Building a superpotential for a Klapisch-type model potential, one function at a time

In the continuum in three dimensions, H = −½∇² + V(r) in atomic units, with V(r) = −(1 + 18e^(−4r) + 10r e^(−2r))/r. Bound the lowest level E with ℓ = 2 and with ℓ = 4 by factorizing H. Errors are relative to the binding energy.

Bounds are rounded outwards (lower ones down, upper ones up). Errors come from the printed numbers, unless stated otherwise.

For ℓ = 2 and any φ(r), let A = d/dr − 3/r + φ. On reduced radial functions H = ½A†A + L, where L = V + ½(φ′ + 6φ/r − φ²), so E ≥ inf L (Barta), as A†A ≥ 0. If the solution of Au = 0 has a finite norm and energy, it gives the upper bound ⟨L⟩. Maximizing inf L is a convex problem. Of 27 candidate terms, each step adds the one that does best and can be rounded and proved in interval arithmetic, with near ties going to the shorter formula. A few of the others, picked by rank, are compared with it, using unrounded and uncertified optima. The tables give each step's bounds, L at a few radii, and the time to round and prove the lower bound. Errors are measured from the middle of the node count's interval.

1. Alone, 1/r leaves an error of 42%. Using 1/√r instead would make it 3.4 times as large. With φ = 2.5/r, L = 3.125/r² − 1/r − 10e^(−2r) − 18e^(−4r)/r ≥ −0.0801, tightest at r ≈ 6.2.
2. Adding r/(400 + r²) removes 90% of the error. That gain would be 98% as large with r e^(−0.0025r²), 70% with a constant and 46% with 1/√r. With φ = 1.5/r + 10.3r/(400 + r²), L = 2.625/r² − 1/r + 20.6/(400 + r²) − 63.345r²/(400 + r²)² − 10e^(−2r) − 18e^(−4r)/r ≥ −0.0589, tightest at r ≈ 6.7. Here u = r^(3/2) (400 + r²)^(−5.15).
3. Adding r e^(−0.5r) removes 47% of the error. That gain would be 46% as large with r e^(−0.04r²), 13% with 1/(2 + r) and 4.7% with r/√(4 + r²). With φ = 1.7/r + 9.43r/(400 + r²) − 0.15r e^(−0.5r), L = 2.805/r² − 1/r − 0.27e^(−0.5r) + 0.0375r e^(−0.5r) + 16.974/(400 + r²) − 0.01125r²e^(−r) + 1.4145r²e^(−0.5r)/(400 + r²) − 53.89245r²/(400 + r²)² − 10e^(−2r) − 18e^(−4r)/r ≥ −0.0578, tightest at r ≈ 5.4 and 14.
4. Adding r e^(−0.04r²) removes 66% of the error. That gain would be 56% as large with r e^(−0.05r). With φ = 1.86/r + 8.74r/(400 + r²) − 0.35r e^(−0.5r) + 0.0231r e^(−0.04r²), φ′ = −1.86/r² − 8.74(20 + r)(r − 20)/(400 + r²)² + 0.175(r − 2)e^(−0.5r) + 0.000924(25 − 2r²)e^(−0.04r²) and L ≥ −0.05698, tightest at r ≈ 4.3, 6.9 and 13.

A validated node count gives −0.056560 < E < −0.056559.
step | lower | error | upper | error | L(3) | L(6.2) | L(9.7) | L(14) | L(20) | time
1 | −0.0801 | 42% | u ∉ L² | – | −0.0109 | −0.0800 | −0.0699 | −0.0555 | −0.0422 | 10 ms
2 | −0.0589 | 4.1% | −0.05611 | 0.79% | −0.0195 | −0.0587 | −0.0579 | −0.0584 | −0.0573 | 30 ms
3 | −0.0578 | 2.2% | −0.05642 | 0.25% | −0.0411 | −0.0574 | −0.0569 | −0.0577 | −0.0554 | 70 ms
4 | −0.05698 | 0.74% | −0.05643 | 0.23% | −0.05541 | −0.05693 | −0.05668 | −0.05696 | −0.05399 | 90 ms

Refitting without one term multiplies the final unrounded error by ∞ (1/r), 19 (r/(400 + r²)), 4.2 (r e^(−0.5r)) and 2.9 (r e^(−0.04r²)). At step 4 the dual optimum (uncertified), the lowest-energy distribution that these terms can't rule out, puts probabilities 0.0034, 0.0799, 0.4040 and 0.5127 at r ≈ 1.62, 4.06, 7.04 and 13.6. Its ⟨r⟩ ≈ 10.1 and ⟨V⟩ ≈ −0.118 compare with the true 10.1 and −0.119.

For ℓ = 4, L = V + ½(φ′ + 10φ/r − φ²).

1. Alone, 1/√r leaves an error of 11%. Using 1/r instead would make it 2.1 times as large, and using e^(−0.2r) instead would make it 9.9 times as large. With φ = 1.04/√r, L = 4.94/r^(3/2) − 1.5408/r − 10e^(−2r) − 18e^(−4r)/r ≥ −0.0223, tightest at r ≈ 23. Here u = r⁵ exp(−2.08√r).
2. Adding 1/(5 + r) removes 91% of the error. That gain would be 98% as large with e^(−0.05r). With φ = 2.36/√r − 8.18/(5 + r), L = 11.21/r^(3/2) − 3.7848/r − 40.9/(r(5 + r)) + 19.3048/(√r (5 + r)) − 29.3662/(5 + r)² − 10e^(−2r) − 18e^(−4r)/r ≥ −0.0202, tightest at r ≈ 9.7 and 27. Here u = r⁵ (5 + r)^(8.18) exp(−4.72√r).
3. Adding r/√(10000 + r²) removes 94% of the error. That gain would be 99% as large with r e^(−0.05r). With φ = 1.88/√r − 5.966/(5 + r) + 0.0954r/√(10000 + r²), φ′ = −0.94/r^(3/2) + 5.966/(5 + r)² + 954/(10000 + r²)^(3/2) and L ≥ −0.020013, tightest at r ≈ 17 and 32.

A validated node count gives −0.020000028 < E < −0.020000027.
step | lower | error | upper | error | L(10) | L(19) | L(27) | L(36) | L(50) | time
1 | −0.0223 | 11% | −0.0189 | 5.5% | 0.0021 | −0.0214 | −0.0219 | −0.0199 | −0.0168 | 10 ms
2 | −0.0202 | 1.0% | −0.019987 | 0.065% | −0.02019 | −0.01999 | −0.02019 | −0.01994 | −0.01893 | 30 ms
3 | −0.020013 | 0.065% | −0.01999960 | 0.0021% | −0.019274 | −0.020011 | −0.020011 | −0.020012 | −0.020008 | 80 ms

At step 3 the dual optimum (uncertified), the lowest-energy distribution that these terms can't rule out, puts probabilities 0.351, 0.645 and 0.004 at r ≈ 17.3, 32.8 and 56.8. Its ⟨r⟩ ≈ 27.5 and ⟨V⟩ ≈ −0.0400 compare with the true 27.5 and −0.0400.

These factorizations alone put the excitation energy between 0.03641 and 0.03699.